A particle in a wavy disc with the harmonics 3 and 5

A hard wall follows (0.6ρ cos t, ρ sin t), with ρ = 1 + 0.1 cos 3t − 0.1 cos 5t. Bound the lowest eigenvalue λ of the continuum −∇² inside.

Bounds, including those on the sums u and v, are rounded outwards (lower ones down, upper ones up). Percentages come from the printed bounds.

The area is 0.606π, so Faber–Krahn gives λ ≥ 9.543. In polar coordinates, these two sums solve −∇²ψ = k²ψ exactly, for k = 3.28 and 3.49:

u = J₀(3.28r) + 0.09 J₁(3.28r) cos θ − 0.69 J₂(3.28r) cos 2θ − 0.14 J₃(3.28r) cos 3θ + 0.07 J₄(3.28r) cos 4θ − 4.9 J₅(3.28r) cos 5θ
v = J₀(3.49r) + 0.1 J₁(3.49r) cos θ − 0.46 J₂(3.49r) cos 2θ − 0.15 J₃(3.49r) cos 3θ − 0.35 J₄(3.49r) cos 4θ − 2.8 J₅(3.49r) cos 5θ

Along the part of the wall that symmetry doesn't repeat, with each term rounded to three decimals and left out if that gives zero:

t | r, θ | u on the wall | v on the wall
0° | 0.600, 0.0° | 0.242 + 0.052 − 0.238 − 0.017 + 0.002 − 0.032 = 0.009 | 0.170 + 0.057 − 0.172 − 0.022 − 0.014 − 0.024 = −0.005
15° | 0.663, 24.1° | 0.124 + 0.046 − 0.180 − 0.007 + 0.026 = 0.009 | 0.048 + 0.049 − 0.128 − 0.008 + 0.002 + 0.019 = −0.018
30° | 0.784, 43.9° | −0.083 + 0.031 − 0.012 + 0.021 − 0.006 + 0.083 = 0.034 | −0.158 + 0.031 − 0.008 + 0.026 + 0.035 + 0.063 = −0.011
45° | 0.825, 59.0° | −0.145 + 0.020 + 0.153 + 0.036 − 0.004 − 0.058 = 0.002 | −0.216 + 0.020 + 0.104 + 0.043 + 0.023 − 0.043 = −0.069
60° | 0.779, 70.9° | −0.075 + 0.014 + 0.246 + 0.027 + 0.001 − 0.105 = 0.108 | −0.151 + 0.014 + 0.170 + 0.033 − 0.008 − 0.079 = −0.021
75° | 0.815, 80.9° | −0.130 + 0.006 + 0.306 + 0.016 + 0.005 − 0.092 = 0.111 | −0.202 + 0.006 + 0.210 + 0.019 − 0.031 − 0.069 = −0.067
90° | 1.000, 90.0° | −0.340 + 0.331 + 0.012 = 0.003 | −0.379 + 0.212 − 0.071 = −0.238
105° | 1.142, 99.1° | −0.401 + 0.275 − 0.027 + 0.014 + 0.365 = 0.226 | −0.398 + 0.001 + 0.161 − 0.030 − 0.078 + 0.261 = −0.083
120° | 1.054, 109.1° | −0.374 − 0.005 + 0.251 − 0.045 + 0.003 + 0.374 = 0.204 | −0.398 − 0.002 + 0.156 − 0.051 − 0.019 + 0.271 = −0.043
135° | 0.825, 121.0° | −0.145 − 0.020 + 0.153 − 0.036 − 0.004 + 0.058 = 0.006 | −0.216 − 0.020 + 0.104 − 0.043 + 0.023 + 0.043 = −0.109
150° | 0.659, 136.1° | 0.132 − 0.036 − 0.010 − 0.014 − 0.003 − 0.038 = 0.031 | 0.056 − 0.039 − 0.007 − 0.018 + 0.019 − 0.029 = −0.018
165° | 0.606, 155.9° | 0.230 − 0.047 − 0.161 + 0.005 − 0.017 = 0.010 | 0.158 − 0.052 − 0.116 + 0.007 + 0.002 − 0.013 = −0.014
180° | 0.600, 180.0° | 0.242 − 0.052 − 0.238 + 0.017 + 0.002 + 0.032 = 0.003 | 0.170 − 0.057 − 0.172 + 0.022 − 0.014 + 0.024 = −0.027

A fine grid with a bound on the second derivative proves u ≥ 0.0015 and v ≤ −0.0047 on the whole wall. As v(0) = 1, a nodal domain of v lies inside, so λ ≤ 3.49² = 12.1801. If u were negative somewhere inside, that nodal domain would have the level 3.28², and so by Faber–Krahn an area of at least 0.5375π. For r ≤ 0.3, |Jₘ(x)| ≤ (x/2)ᵐ/m! gives u ≥ J₀(0.984) − 0.132 > 0. The remaining area 0.516π is too small. So u is positive, and by Barta λ ≥ 3.28² = 10.7584. Linear programs for the coefficients, which must leave a margin for the gaps in the grid, give:

highest order | lower | upper | gap/upper | time
0 | 4.4 | 16.1 | 73% | 0.1 s
1 | 4.9 | 16.1 | 70% | 0.4 s
2 | 9.3 | 13.1 | 29% | 0.4 s
4 | 9.3 | 12.9 | 28% | 0.5 s
7 | 10.8 | 12.0 | 10% | 0.8 s
11 | 11.08 | 11.72 | 5.5% | 1.3 s
17 | 11.19 | 11.61 | 3.6% | 2.0 s

The best lower bound, 11.19, beats Faber–Krahn by 17%.